Gap at charge neutrality of a Dirac cone in a centred rectangular superlattice with plane group cm

In the infinite plane, H = σ·p + U + mσz with p = −i∇ and

U = −0.3 C₁
m = 0.1 − 0.2 C₂
C₁ = cos x sin y
C₂ = sin 2y

The coordinates are the phases of the reciprocal basis vectors b₁ and b₂, the second anticlockwise of the first, and energies are in units of ħ|b₁| times the cone's velocity. Reciprocal vectors G = (h, j) have integer entries with h + j even, and |G|² = h² + 0.5j². Number the bands in order as …, −1, 1, …, continuing from the bare cones. Bound Δ = min E₁(k) − max E₋₁(k). Γ is the point k = 0.

Bounds, including those on ‖W‖ and |k| below, are rounded outwards (lower ones down, upper ones up). Percentages and bounds on Δ come from the printed numbers.

Subdivision bounds the two entries of W = U + mσz: −0.34 ≤ 0.1 − 0.3 C₁ − 0.2 C₂ ≤ 0.54 and −0.54 ≤ −0.1 − 0.3 C₁ + 0.2 C₂ ≤ 0.34. So ‖W‖ ≤ 0.54.

H has no lowest level, so a truncated matrix A gives no bound by itself. In the window |E| < 0.75, and for |k| ≤ 0.750, an omitted wave keeps a margin d = |G| − 0.750 − 0.54 − 0.75. If every d is positive, the omitted block of H − E has an inverse between ±1/d, even while W is being switched on. So by the Schur complement, with N states kept, bands −1 and 1 lie between levels N/2 and N/2 + 1 of A − R and the same levels of A + R, where R = Σ W|p⟩⟨p|W/d over the omitted states. A bound counts only if it falls inside the window. Where a coarse search puts the edges:

states | least d | E₋₁ at (0, 0), in A | certified | E₁ at (0, 0), in A | certified
18 | (√5.5 − 0.750) − 1.29 ≈ 0.31 | −0.0951 | [−0.0959, −0.0942] | 0.0951 | [0.0942, 0.0959]
46 | (√12 − 0.750) − 1.29 ≈ 1.42 | −0.09507 | [−0.09508, −0.09507] | 0.09507 | [0.09507, 0.09508]

The lattice's symmetries, with the spin turned to match and time reversed for each reflection, leave 1/2 of the zone, a quadrilateral with corners (3/4, 0), (1/4, 1), (−1/4, 1) and (−3/4, 0).

k | bare cones | E₋₁ | E₁
(0, 0) | 0, 0 | [−0.096, −0.095] | [0.095, 0.096]
(1/2, 1/2) | −0.61, 0.61 | [−0.590, −0.589] | [0.589, 0.590]
(0, 1) | −0.71, 0.71 | [−0.598, −0.597] | [0.597, 0.598]
(3/4, 0) | −0.75, 0.75 | [−0.629, −0.627] | [0.648, 0.650]
(1/4, 1) | −0.75, 0.75 | [−0.650, −0.648] | [0.627, 0.629]

A is affine in k. On a triangle, the top Ritz value of A + R in the centre's states up to band −1 is convex, and so greatest at a corner. Six triangles give E₋₁ ≤ −0.026:

corners | top Ritz value there
(−3/8, 0), (−1/2, 1/2), (−3/4, 0) | −0.372, −0.552, −0.622
(−1/8, 1/2), (−1/4, 1), (−1/2, 1/2) | −0.360, −0.607, −0.549
(0, 0), (−1/2, 1/2), (−3/8, 0) | −0.027, −0.572, −0.356
(0, 0), (−1/8, 1/2), (−1/2, 1/2) | −0.026, −0.344, −0.573
(3/4, 0), (−1/4, 1), (0, 0) | −0.411, −0.370, −0.029
(3/4, 0), (1/4, 1), (−1/4, 1) | −0.338, −0.641, −0.421

For E₁, add to A − R a large multiple of the projector on the centre's states up to band −1. By its rank, the least eigenvalue is still at most the level that bounds E₁. That is concave, and so least at a corner. Six triangles give E₁ ≥ 0.026:

corners | least eigenvalue there
(−3/8, 0), (−1/2, 1/2), (−3/4, 0) | 0.371, 0.548, 0.601
(−1/8, 1/2), (−1/4, 1), (−1/2, 1/2) | 0.360, 0.637, 0.551
(0, 0), (−1/2, 1/2), (−3/8, 0) | 0.026, 0.571, 0.355
(0, 0), (−1/8, 1/2), (−1/2, 1/2) | 0.026, 0.344, 0.572
(3/4, 0), (−1/4, 1), (0, 0) | 0.424, 0.366, 0.029
(3/4, 0), (1/4, 1), (−1/4, 1) | 0.347, 0.611, 0.422

Conversely, E₋₁ ≥ −0.0950719 at Γ and E₁ ≤ 0.0950719 there too, so Δ ≤ 0.1901438. The slack is the distance to that, as a share of its size. Now bisect the worst cell repeatedly, each half keeping its parent's bound if that is better.

triangles | max E₋₁ ≤ | min E₁ ≥ | Δ ≥ | slack | time
6 + 6 | −0.026 | 0.026 | 0.052 | 73% | 60 ms
24 + 24 | −0.070 | 0.070 | 0.140 | 26% | 0.3 s
100 + 100 | −0.0950706 | 0.0950706 | 0.1901412 | 0.0014% | 1.0 s

So 0.1901412 ≤ Δ ≤ 0.1901438. Discarding the cells whose bounds rule them out puts the maximum within 0.00085 of Γ and the minimum within 0.00085 of Γ, up to symmetry.